Weighted clusters for the spin-1/2 XXZ model on the J₁–J₂–J₃ square lattice, J = (1, 0.5, 0.2), Δ = 0.5

Spins 1/2 sit on the infinite J₁–J₂–J₃ square lattice. Its 2D cell has one site (A), and A(1,0) is A shifted by (1,0) cells. Each cell's six bonds form three symmetry classes:
class 1, J₁ = 1: A–A(1,0), A–A(0,1) (first neighbours, making a connected net)
class 2, J₂ = 0.5: A–A(1,1), A–A(1,−1) (second neighbours, making separate nets)
class 3, J₃ = 0.2: A–A(2,0), A–A(0,2) (third neighbours, making separate nets)
H = Σ J (SˣᵢSˣⱼ + SʸᵢSʸⱼ + Δ SᶻᵢSᶻⱼ) counts each bond once, with Δ = 0.5 and ħ = 1. Bound the ground-state energy per site, e.

Bounds are rounded outwards (lower ones down, upper ones up). Gaps and percentages come from the printed numbers.

Let t₁, t₂, t₃ be the means of ⟨SˣSˣ + SʸSʸ⟩ over each class and z₁, z₂, z₃ those of ⟨SᶻSᶻ⟩ over each class. Then e = 2t₁ + t₂ + 0.4 t₃ + z₁ + 0.5 z₂ + 0.2 z₃. One bond splits by its total Sᶻ, with levels −0.625, 0.375, 0.125 in class 1; −0.3125, 0.1875, 0.0625 in class 2; −0.125, 0.075, 0.025 in class 3. Term by term, e ≥ −2 × 0.625 − 2 × 0.3125 − 2 × 0.125 = −2.1250.

Any state bounds e from above. These repeat a unit along the given cell vectors, perhaps with commuting or disjoint gates on top, so that interval arithmetic can evaluate them on the infinite lattice.
optimized unit | repeated by | e ≤
four unentangled spins | (2,0) (1,−2) | −0.25 + 10⁻⁶
four spins with 24 commuting gates exp(−iθSᶻSᶻ), one a bond, in local axes | (2,0) (1,−2) | −0.3573
one 16-site cluster | (4,0) (0,4) | −0.3800
one 16-site cluster joined by three 4-site gates | (4,0) (0,4) | −0.3836

For Anderson's cluster bound, spread one cell's total couplings, 2 for t₁, 1 for t₂, 0.4 for t₃, 1 for z₁, 0.5 for z₂ and 0.2 for z₃, over the matching terms in a cluster, to make an operator W. Averaged over its symmetry copies, ⟨W⟩ = e in the ground state, so e ≥ λ for its lowest eigenvalue λ. The weights can be tuned, and other terms added with weights that cancel over equivalent places, since neither changes that average. These are six of 50 clusters tried with tuned weights, each the best trade-off of bound and simplicity in its size range, except V, picked as a weaker contrast:
I, a tetrahedron with two of its 20 neighbours: A, A(1,0), A(0,−1), A(1,−1), A(−1,−1), A(0,−2)
II, a tetrahedron with four of its 20 neighbours: A, A(1,0), A(0,−1), A(1,−1), A(−1,−1), A(0,−2), A(−1,0), A(1,−2)
III, a tetrahedron with six of its 20 neighbours: A, A(1,0), A(0,−1), A(1,−1), A(−1,−1), A(0,−2), A(−1,0), A(1,−2), A(0,1), A(2,−1)
IV, A with eleven of its twelve neighbours: A, A(−1,0), A(1,0), A(0,1), A(0,−1), A(−1,1), A(−1,−1), A(−2,0), A(1,1), A(1,−1), A(0,2), A(0,−2)
V, a tetrahedron with eight of its 21 neighbours: A, A(2,0), A(1,1), A(1,−1), A(0,1), A(0,−1), A(2,1), A(2,−1), A(−1,0), A(3,0), A(1,2), A(1,−2)
VI, A with its twelve neighbours: A, A(1,0), A(−1,0), A(0,1), A(0,−1), A(1,1), A(1,−1), A(−1,1), A(−1,−1), A(2,0), A(−2,0), A(0,2), A(0,−2)

The table has certified lower bounds on e, with the number of free weights in brackets. The gap is from a row's best bound to the best trial state's energy, relative to that energy's magnitude, 0.3836.
cluster | sites | bonds by class | equal weights | tuned weights | added pair terms | added four-site terms | gap | seconds
I | 6 | 6+5+2 | −0.6200 | −0.4886 (10) | none free | −0.4800 (30) | 25% | 0.3
II | 8 | 10+7+4 | −0.5585 | −0.4634 (18) | −0.4623 (22) | not run | 21% | 0.5
III | 10 | 12+11+6 | −0.5326 | −0.4418 (26) | −0.4392 (36) | not run | 14% | 1
IV | 12 | 15+14+9 | −0.4867 | −0.4287 (40) | −0.4270 (60) | not run | 11% | 9
V | 12 | 12+12+6 | −0.5657 | −0.5475 (6) | −0.5428 (10) | not run | 42% | 1
VI | 13 | 16+16+10 | −0.4673 | −0.4252 (12) | −0.4243 (16) | not run | 11% | 4
On VI, tuned weights close 50% of the gap from −0.4673 and added pair terms 1.1%. The 10 sites of III beat the 12 of V by 0.1036.

Number the sites of I from 1 to 6. Each row's terms share its weight evenly.
for | terms | equal weight | mean in a ground state of that W | tuned weight
t₁ | 1–2, 2–4 | 2/3 | −0.343 | 0.2271
t₁ | 1–3, 3–4 | 2/3 | 0.136 | 0.933
t₁ | 3–5, 3–6 | 2/3 | −0.333 | 0.8399
t₂ | 1–4 | 0.2 | 0.195 | 0.2431
t₂ | 1–5, 4–6 | 0.4 | −0.241 | 0.3894
t₂ | 2–3 | 0.2 | −0.107 | 0.1934
t₂ | 5–6 | 0.2 | 0.171 | 0.1741
t₃ | 1–6, 4–5 | 0.4 | −0.241 | 0.4
z₁ | 1–2, 2–4 | 1/3 | −0.151 | 0.2093
z₁ | 1–3, 3–4 | 1/3 | 0.058 | 0.408
z₁ | 3–5, 3–6 | 1/3 | −0.164 | 0.3827
z₂ | 1–4 | 0.1 | 0.055 | 0.0635
z₂ | 1–5, 4–6 | 0.2 | −0.106 | 0.1657
z₂ | 2–3 | 0.1 | −0.039 | 0.2377
z₂ | 5–6 | 0.1 | 0.079 | 0.0331
z₃ | 1–6, 4–5 | 0.2 | −0.106 | 0.2
Equal weights let t₁ be −0.343 on 1–2 but 0.136 on the equivalent 1–3. Tuning gives these two terms the weights 0.11 and 0.47, and both means become −0.167 in a mixture of the tuned W's lowest states. For total Sᶻ = 0, 1, 2, 3, W's lowest levels are −0.4885, −0.4885, −0.3376, 0.4250. With these rounded weights, interval Cholesky factorization proves W ≥ −0.4886, so e ≥ −0.4886.

The best lower bound is the table's entry for VI with added pair terms, whose certificate isn't printed. So −0.4243 ≤ e ≤ −0.3836, which is 0.1336 to 0.1743 below the unentangled state's −0.25. Diagonalizing 16 sites with periods (3,2) (2,−4) gives an uncertified −0.4074.
uncertified mean | optimum of cluster VI | best trial state | difference × coefficient in e
t₁ | −0.1839 | −0.1752 | 0.0174
t₂ | 0.0132 | 0.0305 | 0.0173
t₃ | 0.0118 | 0.0085 | −0.0013
z₁ | −0.0799 | −0.0754 | 0.0045
z₂ | 0.0077 | 0.0141 | 0.0032
z₃ | 0.0088 | 0.0064 | −0.0005
The last column adds up to 0.0406, which differs from cluster VI's gap of 0.0407 owing to rounding.

Retuning cluster IV, without added terms, at other values of Δ gives these bounds, beside some of its uncertified means:
Δ | e ≥ | z₁ | z₂ | z₃
−0.1 | −0.3475 | −0.07 | 0.01 | 0.004
0.1 | −0.3730 | −0.07 | 0.01 | 0.004
0.3 | −0.4002 | −0.07 | 0.01 | 0.004
0.7 | −0.4588 | −0.08 | 0.01 | 0.01
0.9 | −0.4906 | −0.09 | 0.01 | 0.01
1.3 | −0.5599 | −0.09 | 0.01 | 0.002
Used as a trial state at another Δ, the original ground state has energy e + (2z₁ + z₂ + 0.4 z₃)(Δ − 0.5), which can't be below that row's bound. Since e ≤ −0.3836, Δ = 1.3 gives 2z₁ + z₂ + 0.4 z₃ ≥ (−0.5599 + 0.3836)/0.8 ≥ −0.221 and Δ = −0.1 gives 2z₁ + z₂ + 0.4 z₃ ≤ (−0.3475 + 0.3836)/(−0.6) ≤ −0.060.